Four estimates tested against bounds for two bosons and an impurity on a square

The bonds ⟨ij⟩ are 1–2, 1–4, 2–3, 3–4. Two bosons hop with amplitude −t and an impurity with −t′. Two bosons on one site have energy U, and each boson on the impurity's site adds V. On which side of the lowest eigenvalue E₀ do the usual estimates from three moments of a state φ fall?
  (a) t = 1; t′ = 2; U = −4; V = 6; φ is built from a configuration of lowest energy
  (b) t = 1; t′ = 3; U = 6; V = 1; φ is spread over all configurations

Bounds are rounded outwards (lower ones down, upper ones up), while estimates and Ritz values are rounded to the nearest. Percentages come from the rounded numbers as printed.

(a) Let ψ depend on the particles' sites, in the order named. No off-diagonal element is positive, so by Perron–Frobenius some ground state is nonnegative and has every symmetry. Up to the site permutations (1 2 3 4) and (1 3), and exchanging the bosons, the amplitudes (with their weights) are ψ₁ on [1,1,1] (4), ψ₂ on [1,1,2] (8), ψ₃ on [1,1,3] (4), ψ₄ on [1,2,1] (16), ψ₅ on [1,2,3] (16), ψ₆ on [1,3,1] (8), ψ₇ on [1,3,2] (8). The weight w counts the configurations that share an amplitude. H is symmetric for the squared norm Σ wψ², and ⟨H⟩ = Σ wψ(Hψ)/Σ wψ². On the amplitudes, H acts as
  (Hψ)₁ = 8ψ₁ − 4ψ₂ − 4ψ₄
  (Hψ)₂ = −2ψ₁ − 4ψ₂ − 2ψ₃ − 2ψ₄ − 2ψ₅
  (Hψ)₃ = −4ψ₂ − 4ψ₃ − 4ψ₅
  (Hψ)₄ = −ψ₁ − ψ₂ + 4ψ₄ − 2ψ₅ − ψ₆ − ψ₇
  (Hψ)₅ = −ψ₂ − ψ₃ − 2ψ₄ − 2ψ₅ − ψ₆ − ψ₇
  (Hψ)₆ = −2ψ₄ − 2ψ₅ + 6ψ₆ − 4ψ₇
  (Hψ)₇ = −2ψ₄ − 2ψ₅ − 4ψ₆

φ = (0, 1, 0, 0, 0, 0, 0) has Hφ = (−4, −4, −4, −1, −1, 0, 0) and H²φ = (−12, 36, 36, 6, 12, 4, 4). Its means of H, H² and H³ are −32/8, 288/8, −1824/8, so its energy is η = −4, with variance σ² = 20 and third central moment κ = 76. In the span of φ and Hφ, the Ritz values are η + y ± √(y² + σ²) with y = κ/(2σ²), here −21/10 ± √(361/100 + 20) ≈ −6.959, 2.759, and φ's squared overlap with the lower state is p = [1 + y/√(y² + σ²)]/2 ≈ 0.696.

For any positive ψ, the lowest level is a weighted average of the entry-by-entry ratios Hψ/ψ, as the overlap of ψ with that nonnegative ground state shows. So the least ratio is a lower bound (Barta), while ⟨H⟩ is an upper bound. ψ = (13, 42, 54, 9, 20, 7, 10) gives Hψ = (−100, −360, −464, −76, −171, −56, −86), with ratios of about −7.69, −8.57, −8.59, −8.44, −8.55, −8, −8.6. The least gives E₀ ≥ −43/5 = −8.6, and ⟨H⟩ = (−5200 − 120960 − 100224 − 10944 − 54720 − 3136 − 6880)/(676 + 14112 + 11664 + 1296 + 6400 + 392 + 800) = −812/95 ≤ −8.5473.

Hence −8.6 ≤ E₀ ≤ −8.5473, a gap of 1.2% of the trial energy's depth below the best unsymmetrized configuration (at −4). Numerically (uncertified) E₀ ≈ −8.5487, so the lower bound has 97% of the slack.

Set against that enclosure, the estimates from φ (with the Ritz values and p unrounded) are
  Weinstein, η − σ: −8.472, above E₀
  Temple, η − σ²/(β − η) with the upper Ritz value for β: −6.959, above E₀
  Davidson, which multiplies the lower Ritz value's gain on η by 2 − p: −7.860, above E₀
  connected moments, η − σ⁴/κ: −9.263, below E₀
Temple's formula has returned the lower Ritz value, an upper bound: it needs a β that is at most the second level. Weinstein's interval η ± σ always holds some level, but here not the lowest.

(b) Now
  (Hψ)₁ = 8ψ₁ − 6ψ₂ − 4ψ₄
  (Hψ)₂ = −3ψ₁ + 6ψ₂ − 3ψ₃ − 2ψ₄ − 2ψ₅
  (Hψ)₃ = −6ψ₂ + 6ψ₃ − 4ψ₅
  (Hψ)₄ = −ψ₁ − ψ₂ − 2ψ₄ − 3ψ₅ − ψ₆ − ψ₇
  (Hψ)₅ = −ψ₂ − ψ₃ − 3ψ₄ − 3ψ₅ − ψ₆ − ψ₇
  (Hψ)₆ = −2ψ₄ − 2ψ₅ + ψ₆ − 6ψ₇
  (Hψ)₇ = −2ψ₄ − 2ψ₅ − 6ψ₆

φ = (1, 1, 1, 1, 1, 1, 1) has Hφ = (−2, −4, −4, −9, −10, −9, −10) and H²φ = (44, 32, 40, 73, 84, 89, 92). Its means of H, H² and H³ are −512/64, 4552/64, −39736/64, so η = −8, with σ² = 57/8 and κ = 497/8. The Ritz values are −415/114 ± √(247009/12996 + 57/8) ≈ −8.752, 1.472, and p ≈ 0.926.

ψ = (11, 12, 13, 25, 28, 31, 33) gives Hψ = (−84, −106, −106, −221, −248, −273, −292), with ratios of about −7.64, −8.83, −8.15, −8.84, −8.86, −8.81, −8.85. The least gives E₀ ≥ −62/7 ≥ −8.8572, and ⟨H⟩ = (−3696 − 10176 − 5512 − 88400 − 111104 − 67704 − 77088)/(484 + 1152 + 676 + 10000 + 12544 + 7688 + 8712) ≤ −8.8152.

Hence −8.8572 ≤ E₀ ≤ −8.8152, a gap of 0.48% of the trial energy's depth below the best unsymmetrized configuration (at 0). Numerically E₀ ≈ −8.8169, so the lower bound has 96% of the slack.

Set against that enclosure, the estimates from φ (with the Ritz values and p unrounded) are
  Weinstein: −10.669, below E₀
  Temple: −8.752, above E₀
  Davidson: −8.808, above E₀
  connected moments: −8.817, undecided